N-representability conditions along a potential curve: starting from three C–H σ bonds of the molecule C₂H₇BS (SMILES CBSC) with its C4–H11 bond stretched to 1.45 Å

We compare three geometries.
A. The molecule C₂H₇BS (SMILES CBSC, with its heavy atoms numbered from the left), with its C4–H11 bond stretched from 1.09 to 1.45 Å. Bond lengths in Å: C4–H9 1.09; C4–H10 1.08.
B. The molecule C₂H₇BS, with its C4–H11 bond stretched from 1.09 to 2.05 Å. Bond lengths in Å: C4–H9 1.09; C4–H10 1.08.
C. The molecule C₂H₇BS, with its C4–H11 bond stretched from 1.09 to 2.45 Å. Bond lengths in Å: C4–H9 1.08; C4–H10 1.09.

We keep 6 electrons in 6 atom-centred combinations of RHF/cc-pVDZ orbitals, and freeze the other 34. They are 1 = sp(C4→H9), 2 = s(H9), 3 = sp(C4→H10), 4 = s(H10), 5 = sp(C4→H11), 6 = s(H11). At C, 5 = p(C4→H11).

H = Σ h_pq E_pq + ½ Σ (pq|rs)(E_pq E_rs − δ_qr E_ps), where E_pq = a_p†a_q + b_p†b_q, and a and b annihilate up and down electrons. Our bounds are for this finite model, defined by these rounded integrals, with h_pq = h_qp, (pq|rs) = (qp|rs) = (rs|pq) and all others zero. Repulsion integrals under 12 were replaced by their mean field. All energies are in millihartree. H leaves out the nuclear repulsion and the frozen electrons' energy, which change with the geometry, so only the gaps can be compared between geometries. Each integral is given at A/B/C.
h11 = −2847/−2747/−2698, h22 = −2167/−2114/−2086, h33 = −2853/−2751/−2701, h44 = −2163/−2109/−2080, h55 = −2770/−2540/−2479, h66 = −1977/−1683/−1526, h12 = −398/−405/−416, h13 = −101/−131/−130, h14 = −76/−76/−74, h15 = −69/−35/−27, h16 = −21/−3/3, h23 = −75/−75/−73, h24 = −51/−52/−53, h25 = −48/4/26, h26 = −37/−23/−16, h34 = −395/−403/−413, h35 = −73/−34/−25, h36 = −21/−3/3, h45 = −50/−2/17, h46 = −36/−23/−16, h56 = −190/−38/−3
(11|11) = 804/813/815, (11|22) = 501/504/505, (11|33) = 643/638/636, (11|44) = 376/373/372, (11|55) = 615/583/571, (11|66) = 317/249/217, (22|22) = 804/805/806, (22|33) = 377/375/374, (22|44) = 264/265/265, (22|55) = 369/359/355, (22|66) = 234/195/176, (33|33) = 805/814/815, (33|44) = 502/505/505, (33|55) = 616/585/572, (33|66) = 318/249/217, (44|44) = 804/805/805, (44|55) = 369/360/356, (44|66) = 234/196/176, (55|55) = 714/615/578, (55|66) = 406/301/255, (66|66) = 724/624/580
(12|12) = 16/16/16, (13|13) = 64/61/60, (15|15) = 61/59/59, (34|34) = 16/16/16, (35|35) = 61/59/58, (56|56) = 12/0/0
(11|13) = 27/23/22, (11|14) = 22/25/25, (11|15) = 19/0/0, (11|34) = −23/−22/−22, (11|35) = −27/−27/−26, (11|45) = 17/14/13, (11|56) = −25/−27/−27, (22|12) = 30/28/28, (22|13) = 22/21/20, (22|14) = 14/15/15, (22|15) = 12/0/0, (22|23) = −21/−23/−24, (22|25) = −26/−30/−30, (22|35) = −23/−22/−21, (33|12) = −21/−20/−20, (33|13) = 28/26/25, (33|15) = −27/−27/−26, (33|23) = 21/23/24, (33|25) = 17/14/12, (33|35) = 20/0/0, (33|56) = −25/−27/−27, (44|13) = 23/22/21, (44|14) = −22/−24/−25, (44|15) = −23/−22/−21, (44|23) = 14/14/14, (44|34) = 30/29/29, (44|35) = 13/0/0, (44|45) = −25/−28/−28, (55|12) = −17/−12/0, (55|13) = −18/0/0, (55|14) = 18/16/15, (55|15) = 30/23/18, (55|23) = 17/15/14, (55|25) = 19/14/0, (55|34) = −18/−13/0, (55|35) = 30/24/18, (55|45) = 18/14/0, (55|56) = 0/−15/−17, (66|13) = −16/0/0, (66|15) = 23/19/15, (66|25) = 13/0/0, (66|35) = 23/18/14, (66|45) = 13/0/0
(13|15) = −12/−12/−12, (15|35) = 0/15/19

We want one set of conditions that bounds the energy E of the lowest singlet well at all three geometries. Which are needed where? The variational 2-RDM (two-electron reduced density matrix) lower bound, or bootstrap, is a semidefinite program. Its unknowns are the one- and two-body moments (expectation values), and it minimizes ⟨H⟩ under conditions that the true state meets. The moments that it finds, the minimizer, need not be those of any state. They can be taken real, and averaged over spin rotations. We start with the sum rules ⟨N⟩ = 6, ⟨E_pq N⟩ = 6⟨E_pq⟩ and ⟨S²⟩ = 0, and with ⟨O†O⟩ ≥ 0 for every O that removes two electrons (the P condition), adds two (Q) or moves one (G). At each step we try further conditions, going on to larger ones, up to a limit, if none gains much. We shortlist them by their results, and from that list keep the cheapest that lowers the largest gap at least three quarters as much as the best.

For orbital 1, say, α1 = a1†a1, β1 = b1†b1, α1′ = 1 − α1, n1 = E11, q1 = n1 − 1, S1 is its spin, and s1 projects on single occupation. Numbers are computed in floating point unless they are called proved. Proved bounds are rounded outwards. Unproved energies and gains can be off by 1 in their last digit, as we round them so that they add up. Working uses the printed numbers, an expectation value given without working uses the unrounded moments, and a 0 may be a small number rounded.

The upper bounds come from trial states. Their main configurations are given as the number of electrons in each orbital, with their weights rounded down.
At A, the lowest singlet eigenvector is at −10472.202, with 111111 21.8%, 112011 10.2%, 201111 10.1%, 111120 6.5%, 021111 5.5%, 110211 5.5%.
At B, the lowest singlet eigenvector is at −9807.737, with 111111 26.7%, 112011 12.3%, 201111 12.2%, 021111 6.9%, 110211 6.9%, 202011 5.0%.
At C, the lowest singlet eigenvector is at −9561.614, with 111111 29.2%, 112011 13.2%, 201111 13.2%, 021111 7.6%, 110211 7.6%, 202011 5.4%.

Step 1. P, Q and G leave gaps of 3.895, 5.205 and 6.024.

We look at A. We show a few of the moments, rounded, in units of 10⁻⁴. We mostly pick ones that differ a lot from the trial state's, or that a test below depends on.
moment | meaning | trial state | minimizer
S1·S5 | spin correlation of sp(C4→H9) and sp(C4→H11) | 154 | 201
S1·S6 | spin correlation of sp(C4→H9) and s(H11) | −163 | −201
S2·S6 | spin correlation of s(H9) and s(H11) | 151 | 197
S4·S6 | spin correlation of s(H10) and s(H11) | 153 | 191
S5·S6 | spin correlation of sp(C4→H11) and s(H11) | −4840 | −4894
E53² | a pair from sp(C4→H10) to sp(C4→H11) | −56 | −101
E31E51 | electrons from sp(C4→H9) to sp(C4→H10) and from sp(C4→H9) to sp(C4→H11) | 12 | 91
Against the trial state, the minimizer changes the terms of H that move no electrons by −6.40. Among the others, it saves most on moving a pair from sp(C4→H10) to sp(C4→H11) (−0.27), then two electrons from sp(C4→H9) to sp(C4→H10) and sp(C4→H11) (−0.19), then a pair from sp(C4→H9) to sp(C4→H11) (−0.17).

To find the numbered tests, we scan thousands of simple inequalities at the minimizer, and pick a few that it breaks, favouring short ones with a large estimated gain.

Erdahl's T2 condition is ⟨O†O + OO†⟩ ≥ 0 for any sum O of products of a creator followed by two annihilators. The three-body terms cancel.
(1) This tests the spins and occupations of sp(C4→H9), sp(C4→H11) and s(H11) with the T2 operators u = b5†a5a6, v = b1†a1a6 and w = b3†a3a6, writing (u,v) for ⟨u†v + vu†⟩.
(u,u) = ⟨α5β5′α6 + α5′β5α6′⟩ = ⟨½ s5 + ⅔ S5·S6⟩ = ½(6526) + ⅔(−4894) ≈ 0.3
(v,v) = ⟨α1β1′α6 + α1′β1α6′⟩ = ⟨½ s1 + ⅔ S1·S6⟩ = ½(5842) + ⅔(−201) = 2787
(w,w) = ⟨α3β3′α6 + α3′β3α6′⟩ = ⟨½ s3 + ⅔ S3·S6⟩ = ½(5848) + ⅔(−193) ≈ 2795
(u,v) = ⟨−a1†b5†b1a5⟩ = ⟨⅔ S1·S5⟩ = ⅔(201) = 134
(u,w) = ⟨−a3†b5†b3a5⟩ = ⟨⅔ S3·S5⟩ = ⅔(192) = 128
(v,w) = ⟨−a1†b3†b1a3⟩ = ⟨⅔ S1·S3⟩ = ⅔(146) ≈ 97
For O = 20u − v − w, (O,O) = 400(0.3) + 2787 + 2795 − 40(134) − 40(128) + 2(97) = −4584, which is impossible. The trial state gives 2641.

We look at B.
moment | meaning | trial state | minimizer
S1·S5 | spin correlation of sp(C4→H9) and sp(C4→H11) | 209 | 315
S2·S6 | spin correlation of s(H9) and s(H11) | 194 | 295
S5·S6 | spin correlation of sp(C4→H11) and s(H11) | −5907 | −5964
E31 | an electron from sp(C4→H9) to sp(C4→H10) | −104 | −103
E31² | a pair from sp(C4→H9) to sp(C4→H10) | −50 | −78
Against the trial state, the minimizer changes the terms of H that move no electrons by −9.07. Among the others, it saves most on moving an electron from sp(C4→H9) to sp(C4→H10) (−0.46), then a pair from sp(C4→H9) to sp(C4→H10) (−0.17).

(2) This tests the spins and occupations of sp(C4→H9), sp(C4→H11) and s(H11) with the T2 operators u = b5†a5a6, v = b2†a1a2 and w = b1†a1a6.
(u,u) = ⟨α5β5′α6 + α5′β5α6′⟩ = ⟨½ s5 + ⅔ S5·S6⟩ = ½(7954) + ⅔(−5964) = 1
(v,v) = ⟨α1α2β2′ + α1′α2′β2⟩ = ⟨½ s2 + ⅔ S1·S2⟩ = ½(5860) + ⅔(−4376) ≈ 12.7
(w,w) = ⟨α1β1′α6 + α1′β1α6′⟩ = ⟨½ s1 + ⅔ S1·S6⟩ = ½(5844) + ⅔(−319) ≈ 2709
(u,v) = 0
(u,w) = ⟨−a1†b5†b1a5⟩ = ⟨⅔ S1·S5⟩ = ⅔(315) = 210
(v,w) = ⟨−a6†b2†b1a2⟩ = ⟨−⅙ E61 − ⅙ E61q2 − ⅓ E21E62⟩ = −⅙(184) − ⅙(48) − ⅓(−464) = 116
For O = 11u + 4v − w, (O,O) = 121(1) + 16(12.7) + 2709 + 88(0) − 22(210) − 8(116) ≈ −2515, which is impossible. The trial state gives 1669. Mixing in 2515/4184 ≈ 60% of the trial state would repair it, so alone it can close at most that much of the gap.

We look at C.
moment | meaning | trial state | minimizer
S1·S5 | spin correlation of sp(C4→H9) and p(C4→H11) | 238 | 371
S3·S5 | spin correlation of sp(C4→H10) and p(C4→H11) | 245 | 375
S5·S6 | spin correlation of p(C4→H11) and s(H11) | −6422 | −6474
E31 | an electron from sp(C4→H9) to sp(C4→H10) | −58 | −57
E52n5 | an electron from s(H9) to p(C4→H11), times electrons in p(C4→H11) | 16 | 71
Against the trial state, the minimizer changes the terms of H that move no electrons by −9.95. Among the others, it saves most on moving an electron from sp(C4→H9) to sp(C4→H10) (−0.64), then a pair from sp(C4→H9) to sp(C4→H10) (−0.21).

(3) This tests the spins and occupations of sp(C4→H10), p(C4→H11) and s(H11) with the T2 operators u = b5†a5a6, v = b2†a5a6 and w = b3†a3a6.
(u,u) = ⟨α5β5′α6 + α5′β5α6′⟩ = ⟨½ s5 + ⅔ S5·S6⟩ = 0
(v,v) = ⟨β2′α5α6 + β2α5′α6′⟩ = ⟨¼ − ¼ q2q5 − ¼ q2q6 + ¼ q5q6 + ⅓ S2·S5 + ⅓ S2·S6 + ⅓ S5·S6⟩ = 14
(w,w) = ⟨α3β3′α6 + α3′β3α6′⟩ = ⟨½ s3 + ⅔ S3·S6⟩ = 2682
(u,v) = ⟨b5†b2 − b5†b2α5 − b5†b2α6⟩ = ⟨⅙ E52 − ½ E52n5 − ⅓ E52q6 − ⅙ E62E56⟩ = −20
(u,w) = ⟨−a3†b5†b3a5⟩ = ⟨⅔ S3·S5⟩ = 250
(v,w) = ⟨−a5†b3†b2a3⟩ = ⟨−⅙ E52 − ⅙ E52q3 − ⅓ E32E53⟩ = −20
For O = 12u + 4v − w, (O,O) = 144(0) + 16(14) + 2682 + 96(−20) − 24(250) − 8(−20) = −4854, which is impossible. The trial state gives 1866. So alone it can close at most 4854/6720 ≈ 72% of the gap.

(4) This tests the amplitude for moving two electrons from s(H9) and p(C4→H11) to sp(C4→H9) and s(H11) with the T2 operators u = E26a6, v = E15a6 and w = E16a6.
(u,u) = ⟨½ − ½ s6 − ½ q2q6⟩ = 712
(v,v) = ⟨½ − ½ q1q5 − ½ q1q6 + ½ q5q6 − 2 S1·S5⟩ = 3652
(w,w) = ⟨½ − ½ s6 − ½ q1q6⟩ = 549
(u,v) = ⟨½ E62E15⟩ = −1580
(u,w) = ⟨−½ E21q6⟩ = −157
(v,w) = ⟨½ E65n6 + ½ E15E61⟩ = −71
For O = 7u + 3v + 2w, (O,O) = 49(712) + 9(3652) + 4(549) + 42(−1580) + 28(−157) + 12(−71) = −1656, which is impossible. The trial state gives 957.

T2′ extends T2 by letting each of its two squares add its own single annihilators, on any of the same orbitals, to O. Braces limit O to some orbitals. Three sets in braces give the orbitals for each of O's three factors. Doublet or quartet limits O to that spin.
A condition's cost is its number of Lagrange multipliers: one for an equation or inequality, and r(r + 1)/2 for each spin block with r rows, which makes 2034 for P, Q and G. Its gain is the rise in the bound when we add it and solve again.
To search for good orbitals for a type of condition, we estimate the gains of many choices at one geometry, solve with up to three of the most promising, and list the best at that geometry. Other candidates may just take the orbitals of a numbered test. In all we solve with 17 conditions, and list 9.
condition | cost | gain at A | gain at B | gain at C | largest gap
(2) alone | 1 | 0.026 | 0.237 | 0.360 | 5.664
(3) alone | 1 | 0.003 | 0.181 | 0.402 | 5.622
(4) with any coefficients | 6 | 0.077 | 0.238 | 0.253 | 5.771
T2′ on {1,2} | 81 | 0.000 | 0.000 | 0.000 | 6.024
T2′ on {5,6} | 81 | 0.000 | 0.001 | 0.001 | 6.023
T2 on {1,3,5}†{6}{1,3,5} | 216 | 0.362 | 0.623 | 0.942 | 5.082
quartet T2 on {3,4,5,6} | 300 | 0.952 | 1.134 | 1.314 | 4.710
quartet T2 on {2,3,4,5}†{3,5,6}{4,5,6} | 300 | 0.904 | 1.203 | 1.559 | 4.465
T2 on {3,4,5} | 423 | 0.155 | 0.512 | 0.807 | 5.217
We keep quartet T2 on {2,3,4,5}†{3,5,6}{4,5,6}, and the gaps become 2.991, 4.002 and 4.465.

Step 2. The largest gap is at C.
moment | meaning | trial state | minimizer
S1·S2 | spin correlation of sp(C4→H9) and s(H9) | −4302 | −4370
S1·S5 | spin correlation of sp(C4→H9) and p(C4→H11) | 238 | 362
S2·S6 | spin correlation of s(H9) and s(H11) | 209 | 333
E65 | an electron from p(C4→H11) to s(H11) | 6595 | 6569
E65q2 | an electron from p(C4→H11) to s(H11), times excess electrons in s(H9) | −958 | −1058

(5) This tests the amplitude for moving two electrons from s(H9) and p(C4→H11) to sp(C4→H9) and s(H11) with the T2 operators u = E26a6, v = E15a6 and w = E26a5.
(u,u) = ⟨½ − ½ s6 − ½ q2q6⟩ = 725
(v,v) = ⟨½ − ½ q1q5 − ½ q1q6 + ½ q5q6 − 2 S1·S5⟩ = 3659
(w,w) = ⟨½ − ½ q2q5 − ½ q2q6 + ½ q5q6 − 2 S2·S6⟩ = 3697
(u,v) = ⟨½ E62E15⟩ = −1586
(u,w) = ⟨−½ E65 + ½ E65n6 − ½ E65q2 − ½ E25E62⟩ = 452
(v,w) = ⟨−½ E21 − ½ E51E25 − ½ E61E26⟩ = 7
For O = 16u + 7v − 2w, (O,O) = 256(725) + 49(3659) + 4(3697) + 224(−1586) − 64(452) − 28(7) = −4709, which is impossible. The trial state gives 7150.

(6) This tests the amplitude for moving two electrons from s(H9) to sp(C4→H9) and p(C4→H11) with the T2 operators u = b1†a1a2, v = b2†a1a5 and w = b5†a2a5.
(u,u) = ⟨α1β1′α2 + α1′β1α2′⟩ = ⟨½ s1 + ⅔ S1·S2⟩ = 13
(v,v) = ⟨α1β2′α5 + α1′β2α5′⟩ = ⟨¼ − ¼ q1q2 + ¼ q1q5 − ¼ q2q5 + ⅓ S1·S2 + ⅓ S1·S5 + ⅓ S2·S5⟩ = 1976
(w,w) = ⟨α2α5β5′ + α2′α5′β5⟩ = ⟨½ s5 + ⅔ S2·S5⟩ = 4063
(u,v) = ⟨−a5†b1†b2a2⟩ = ⟨−½ E12E52⟩ = 104
(u,w) = ⟨a1†b5†b1a5⟩ = ⟨−⅔ S1·S5⟩ = −241
(v,w) = ⟨−a1†b5†b2a2⟩ = ⟨−½ E12E52⟩ = 104
For O = 18u − v + w, (O,O) = 324(13) + 1976 + 4063 − 36(104) + 36(−241) − 2(104) = −2377, which is impossible. The trial state gives 4238.

T1 is like T2, but for products of three annihilators.
We solve with 19 conditions, and list 10.
condition | cost | gain at A | gain at B | gain at C | largest gap
(5) with any coefficients | 6 | 0.047 | 0.161 | 0.084 | 4.381
T2 on {1,2}†{6}{5,6} | 24 | 0.135 | 0.198 | 0.146 | 4.319
T2 on {1,2} | 39 | 0.000 | 0.000 | 0.000 | 4.465
(6) for every choice of orbitals | 120 | 0.000 | 0.053 | 0.054 | 4.411
T1 on {1,2,5,6} | 220 | 0.551 | 0.806 | 0.892 | 3.573
quartet T2 on {1,2,4,5}†{1,5,6}{2,5,6} | 300 | 0.450 | 0.721 | 0.768 | 3.697
T1 on {2,5}{1,5,6}{2,3,5,6} | 423 | 0.699 | 1.027 | 1.105 | 3.360
T2 on {1,2,5} | 423 | 0.129 | 0.344 | 0.413 | 4.052
T1 on {2,6}{1,3,5}{1,2,5,6} | 451 | 0.716 | 1.098 | 1.156 | 3.309
T1 on {5,6}{1,2,5,6}{2,4,5,6} | 451 | 0.606 | 0.949 | 1.071 | 3.394
We keep T1 on {1,2,5,6}, and the gaps become 2.440, 3.196 and 3.573.

Step 3. The largest gap is at C.
moment | meaning | trial state | minimizer
S1·S3 | spin correlation of sp(C4→H9) and sp(C4→H10) | 110 | 163
S2·S4 | spin correlation of s(H9) and s(H10) | 110 | 165
S3·S4 | spin correlation of sp(C4→H10) and s(H10) | −4310 | −4341
E65 | an electron from p(C4→H11) to s(H11) | 6595 | 6586
E41E32 | electrons from sp(C4→H9) to s(H10) and from s(H9) to sp(C4→H10) | 74 | 116

(7) This tests the amplitude for moving two electrons from sp(C4→H9) and s(H9) to sp(C4→H10) and s(H10) with the T2 operators u = b6†a3a4 and v = b6†a1a2.
(u,u) = ⟨α3α4β6′ + α3′α4′β6⟩ = ⟨¼ + ¼ q3q4 − ¼ q3q6 − ¼ q4q6 + ⅓ S3·S4 + ⅓ S3·S6 + ⅓ S4·S6⟩ = 2500 + ¼(−4140) − ¼(177) − ¼(−175) + ⅓(−4341) + ⅓(−293) + ⅓(243) ≈ 0.8
(v,v) = ⟨α1α2β6′ + α1′α2′β6⟩ = ⟨¼ + ¼ q1q2 − ¼ q1q6 − ¼ q2q6 + ⅓ S1·S2 + ⅓ S1·S6 + ⅓ S2·S6⟩ = 2500 + ¼(−4132) − ¼(155) − ¼(−161) + ⅓(−4336) + ⅓(−283) + ⅓(225) ≈ 3.8
(u,v) = ⟨a3†a4†a2a1⟩ = ⟨⅙ E31E42 − ⅙ E41E32⟩ = ⅙(81) − ⅙(116) ≈ −5.8
For O = 3u + 2v, (O,O) = 9(0.8) + 4(3.8) + 12(−5.8) ≈ −47, which is impossible. The trial state gives 29.9.

We can ask that a few orbitals have a positive reduced density matrix, with only the electron numbers and spins that the other orbitals can complete. Its higher moments are new unknowns, shared with any other condition on those orbitals.
We solve with 23 conditions, and list 10.
condition | cost | gain at A | gain at B | gain at C | largest gap
(7) with any coefficients | 3 | 0.000 | 0.001 | 0.058 | 3.515
T2 on {6}†{1,3}{2,4} | 46 | 0.000 | 0.001 | 0.058 | 3.515
T2′ on {1,2} | 81 | 0.000 | 0.000 | 0.000 | 3.573
T1 on {1,2,3,4} | 220 | 0.326 | 0.264 | 0.320 | 3.253
quartet T2 on {1,2,3,4} | 300 | 0.166 | 0.064 | 0.067 | 3.506
quartet T2 on {1,3,4,5} | 300 | 0.079 | 0.082 | 0.087 | 3.486
quartet T2 on {1,3,4,6}†{1,3,4}{2,3,4} | 300 | 0.193 | 0.070 | 0.127 | 3.446
density matrices of {1,2,3}, {1,2,4}, {1,2,5} and {3,4,6} | 420 | 0.154 | 0.144 | 0.137 | 3.436
T1 on {1,2,3,4,5} | 875 | 0.746 | 1.084 | 1.249 | 2.324
T2 on {1,2,3,4,5,6}†{1,2}{2,5} | 1074 | 0.180 | 0.282 | 0.317 | 3.256
We keep T1 on {1,2,3,4,5}, and the gaps become 1.694, 2.112 and 2.324.

Step 4. The largest gap is at C.
moment | meaning | trial state | minimizer
S3·S6 | spin correlation of sp(C4→H10) and s(H11) | −271 | −301
S4·S5 | spin correlation of s(H10) and p(C4→H11) | −263 | −294
S4·S6 | spin correlation of s(H10) and s(H11) | 228 | 258
E32 | an electron from s(H9) to sp(C4→H10) | 15 | 40
E65 | an electron from p(C4→H11) to s(H11) | 6595 | 6605

We solve with 16 conditions, and list 8.
condition | cost | gain at A | gain at B | gain at C | largest gap
T2′ on {1,2} | 81 | 0.000 | 0.000 | 0.000 | 2.324
T1 on {3,4,5,6} | 220 | 0.161 | 0.121 | 0.123 | 2.201
T1 on {5,6}{3,5,6}{1,3,4,6} | 328 | 0.167 | 0.146 | 0.156 | 2.168
quartet T2 on {1,2,3,5}†{2,4,5,6}{3,4,5,6} | 820 | 0.214 | 0.177 | 0.126 | 2.198
quartet T2 on {1,4,5,6}†{1,4,5,6}{3,4,5,6} | 820 | 0.053 | 0.130 | 0.163 | 2.161
quartet T2 on {2,4,6}†{1,3,4,5,6}{2,3,4,5,6} | 1035 | 0.180 | 0.194 | 0.179 | 2.145
all of T1 | 2695 | 0.974 | 1.033 | 1.079 | 1.245
T2′ on {2,3,4,5,6}†{3,5}{3,4,5,6} | 2810 | 0.214 | 0.145 | 0.205 | 2.119
We keep all of T1, and the gaps become 0.720, 1.079 and 1.245.

Step 5. The largest gap is at C.
moment | meaning | trial state | minimizer
S3·S6 | spin correlation of sp(C4→H10) and s(H11) | −271 | −291
S4·S5 | spin correlation of s(H10) and p(C4→H11) | −263 | −283
S4·S6 | spin correlation of s(H10) and s(H11) | 228 | 245
E31 | an electron from sp(C4→H9) to sp(C4→H10) | −58 | −50
E65 | an electron from p(C4→H11) to s(H11) | 6595 | 6585

We solve with 19 conditions, and list 7.
condition | cost | gain at A | gain at B | gain at C | largest gap
T2 on {1,2,3} | 423 | 0.000 | 0.000 | 0.000 | 1.245
T2′ on {1,2,3} | 606 | 0.000 | 0.000 | 0.000 | 1.245
density matrix of {1,3,5,6} | 860 | 0.107 | 0.320 | 0.443 | 0.802
quartet T2 on {1,2,3,4,5} | 1275 | 0.000 | 0.019 | 0.063 | 1.182
quartet T2 on {1,2,3,4}†{1,3,4,5,6}{2,3,4,5,6} | 1830 | 0.067 | 0.059 | 0.080 | 1.165
T2 on {1,2,3,4} | 2380 | 0.000 | 0.000 | 0.002 | 1.243
T2′ on {1,2,3,4,5,6}†{2,5,6}{1,2,5,6} | 5919 | 0.000 | 0.043 | 0.073 | 1.172
We keep the density matrix of {1,3,5,6}, and the gaps become 0.613, 0.759 and 0.802.

Step 6. The largest gap is at C.
moment | meaning | trial state | minimizer
S3·S6 | spin correlation of sp(C4→H10) and s(H11) | −271 | −290
S4·S5 | spin correlation of s(H10) and p(C4→H11) | −263 | −281
S4·S6 | spin correlation of s(H10) and s(H11) | 228 | 244
E31 | an electron from sp(C4→H9) to sp(C4→H10) | −58 | −52
E32 | an electron from s(H9) to sp(C4→H10) | 15 | 20

We solve with 9 conditions, and list 4.
condition | cost | gain at A | gain at B | gain at C | largest gap
T2 on {1,2,3} | 423 | 0.000 | 0.000 | 0.000 | 0.802
quartet T2 on {1,2,3,4}†{1,3,4,5,6}{2,3,4,5,6} | 1830 | 0.056 | 0.053 | 0.072 | 0.730
T2′ on {1,2,3,4} | 2928 | 0.000 | 0.002 | 0.013 | 0.789
quartet T2 | 4095 | 0.199 | 0.174 | 0.149 | 0.653
We keep quartet T2, and the gaps become 0.414, 0.585 and 0.653.

The non-parallelity error, the largest gap less the smallest, has gone from 2.129 to 0.239. For comparison, P, Q and G would leave 0.720, 1.079 and 1.245 with all of T1 at a cost of 2695, or 0.061, 0.089 and 0.089 with all of T2′ at a cost of 30201.

For the conditions that we kept, the Lagrange multipliers write H as a constant plus terms with nonnegative expectation values (a sum-of-squares certificate, too long to print). Rounding them and the trial states, checking in exact arithmetic and rounding the result outwards proves −10472.617 ≤ E(A) ≤ −10472.202, −9808.322 ≤ E(B) ≤ −9807.736 and −9562.267 ≤ E(C) ≤ −9561.613.
Evaluating the certificate in the trial state shows where the remaining gap at C is, rounded so as to add up: 0.018 in P, 0.021 in Q, 0.180 in G, 0.255 in all of T1, 0.032 in the density matrix of {1,3,5,6} and 0.147 in quartet T2. The other conditions have under 0.001 each.